A bulk donor with Rashba coupling

In effective atomic units, H = ½p² + 0.6(σ_xp_y − σ_yp_x) − 1/r, with Pauli matrices σ. Enclose E, the lowest level with J_z = L_z + σ_z/2 = 5/2 and even parity in z, in the 3D continuum.

Bounds are rounded outwards (lower ones down, upper ones up), and each ε up to which W ≥ 0 is proved is rounded down. Gaps and percentages come from the printed numbers.

Without the attraction, H₀ has the lowest band ½p² − √((0.6p_y)² + (0.6p_x)²). Its minimum is at |p| = 0.6, where the energy is E₀ = −0.6²/2 = −0.18.

Absorbing the coupling into a matrix gauge field costs at most (0.36 + 0.36)/2, so the diamagnetic inequality gives E ≥ −0.5 − 0.36 = −0.86. Giving 0.175p² to the attraction puts its lowest level in this sector, n = 3, at −(1/18)/0.35. Then the band of H₀ − 0.175p² starts at −0.6²/1.3 = −18/65. Together, E ≥ −0.4357. From above, the trial function r² e^(−λr) with nℓ, m, spin = 3d, 2, ↑ has ⟨H⟩ = 0.5λ² − (1/3)λ, and λ = 0.33 gives E ≤ −0.0555.

To prove E ≥ ε, show that H − ε has no negative eigenvalue. For a share t of the kinetic energy, write H − ε = [t(p² + λ²)/2 − 1/r] + W. The bracket is diagonal in the Sturmians, which are Coulomb functions with the common exponent λ and ⟨1/r⟩ = 1. Its entries are tλn − 1, with n = radial nodes + ℓ + 1, so only the first few are negative. If W ≥ 0, then W ≥ WP(PWP)⁻¹PW for any projector P (Aronszajn), and with P on a few Sturmians that leaves a finite matrix. For one function φ, with w = ⟨s, Wφ⟩ on each Sturmian s, the determinant changes sign, so that one negative eigenvalue is lifted, if ⟨φ, Wφ⟩ + Σw²/(tλn − 1) < 0. Sturmians left out of a table have w = 0.

Take t = 0.32, λ = 0.9 and ε = −0.395. Then the band of H₀ − 0.16p² starts at −0.6²/1.36 = −9/34. That is at least ε + tλ²/2 = −0.2654, so W ≥ 0. For the single Sturmian φ with nℓ, m, spin = 3d, 2, ↑,
  Wφ = [1.836/r − 0.01 + 0.6(σ_xp_y − σ_yp_x)]φ.
The table has each operator's element between s and φ at λ = 1. By scaling, w is their sum with the weights −0.01/0.9 ≈ −0.011111 and 0.6, plus 1.836 for s = φ.
s (nℓ, m, spin) | overlap | σ_xp_y − σ_yp_x | w | tλn − 1 | w²/(tλn − 1)
3d, 2, ↑ | 3 | 0 | 1.803 | −0.136 | −23.90
4d, 2, ↑ | −√6/2 | 0 | 0.01361 | 0.152 | 0.0012
4f, 3, ↓ | 0 | −3 | −1.800 | 0.152 | 21.32
The last column and ⟨φ, Wφ⟩ = 1.803 add up to −0.78 < 0. That lifts the bracket's only negative entry, so E ≥ −0.395.

A mixture φ = Σ c·s does better, at t = 0.32, λ = 0.8 and ε = −0.38. Then the band of H₀ − 0.16p² starts at −0.6²/1.36 = −9/34. That covers ε + tλ²/2 = −0.2776. With ⟨X⟩ for ⟨s, Xφ⟩ at λ = 0.8,
  w = ⟨s, Wφ⟩ = 0.544·n·c + 0.06⟨1⟩ + 0.6⟨σ_xp_y − σ_yp_x⟩.
s (nℓ, m, spin) | c | ⟨1⟩ | ⟨σ_xp_y − σ_yp_x⟩ | w | tλn − 1 | w²/(tλn − 1)
3d, 2, ↑ | 20 | 73.469 | −42.000 | 11.848 | −0.232 | −605.07
4d, 2, ↑ | 1 | −25.6186 | 0 | 0.63888 | 0.024 | 17.007
4f, 3, ↓ | 14 | 70.000 | −60.000 | −1.3360 | 0.024 | 74.371
5d, 2, ↑ | 0 | −2.3385 | 9.1652 | 5.3588 | 0.28 | 102.56
5f, 3, ↓ | 0 | −24.749 | −3.4641 | −3.5634 | 0.28 | 45.349
5g, 2, ↑ | 0 | 0 | −10.583 | −6.3498 | 0.28 | 144.00
Here Σ cw = 218.9 and the last column sums to −221.8. Their total is negative, so E ≥ −0.38.

Now P takes all Sturmians with n ≤ N. The upper bound is Rayleigh–Ritz's in the same shells, with its own λ, and both are checked in interval arithmetic.
N | functions | λ | t | lower | upper | gap/binding | seconds, given λ
3 | 1 | 0.9 | 0.32 | −0.395 | −0.05 | 2.0 | 0.008
4 | 3 | 0.85 | 0.31 | −0.373 | −0.330 | 0.25 | 0.008
5 | 6 | 0.85 | 0.29 | −0.3596 | −0.342 | 0.10 | 0.008
7 | 15 | 0.85 | 0.28 | −0.35326 | −0.35173 | 0.0089 | 0.008
9 | 28 | 0.85 | 0.28 | −0.352686 | −0.352584 | 5.9e-4 | 0.01
12 | 55 | 0.85 | 0.28 | −0.35264881 | −0.35264762 | 6.9e-6 | 0.01
16 | 105 | 0.85 | 0.28 | −0.3526483295 | −0.3526483264 | 1.8e-8 | 0.02
The binding energy obeys 0.1726483264 ≤ E₀ − E ≤ 0.1726483295, and relative gaps use its lower end. The earlier lower bounds fall short of the best upper one by 294% (diamagnetic inequality), 48% (shared kinetic energy), 25% (one-function projection) and 16% (mixture).

Perturbation theory from −1/18 adds −1.08 (ℓ = 3) at second order. Its total, −1.136, is below the best lower bound by 454% of the binding energy.

Keeping only the lowest angular momenta, at N = 9 and the same λ, with t searched afresh:
max ℓ | its weight in ψ at N = 16 (uncertified) | lower | upper
2 | 0.4818 | −0.396 | −0.05
3 | 0.4440 | −0.369 | −0.339
4 | 0.0454 | −0.3583 | −0.3462
5 | 0.0237 | −0.3540 | −0.3515
6 | 0.0034 | −0.35302 | −0.35219

At N = 9 and λ = 0.85, a small t leaves more Sturmians with tλn < 1, and a large t makes W ≥ 0 fail sooner:
t | 1/(tλ) | W ≥ 0 is proved up to ε = | lower
0.03 | 39.2 | −0.1965 | none found
0.07 | 16.8 | −0.2189 | none found
0.2 | 5.88 | −0.2973 | −0.35285
0.28 | 4.20 | −0.3512 | −0.352686
0.56 | 2.10 | −0.6114 | −0.612

The best Ritz function's moments (uncertified), with the first trial's in brackets, are ⟨1/r⟩ ≈ 0.234 (0.110), ⟨r⟩ ≈ 4.80 (10.6), ⟨σ_xp_y − σ_yp_x⟩ ≈ −0.785 (0) and ⟨σ_z⟩ ≈ 0.0618 (1.00).

Other levels, bounded the same way:
sector | level | lower | upper | level − E ≥ | ≤
J_z = 1/2, even in z | 1 | −0.79632 | −0.79631 | −0.44368 | −0.44366
J_z = 3/2, even in z | 1 | −0.44428 | −0.44425 | −0.09164 | −0.09160
J_z = 1/2, odd in z | 1 | −0.35530 | −0.35529 | −0.00266 | −0.00264

Varying a factor on the coupling:
factor | E₀ | binding at least | at most
0.3 | −0.0162 | 0.08784 | 0.08785
0.7 | −0.0882 | 0.13805 | 0.13807
1 | −0.18 | 0.17264 | 0.17265
1.4 | −0.3528 | 0.21516 | 0.21517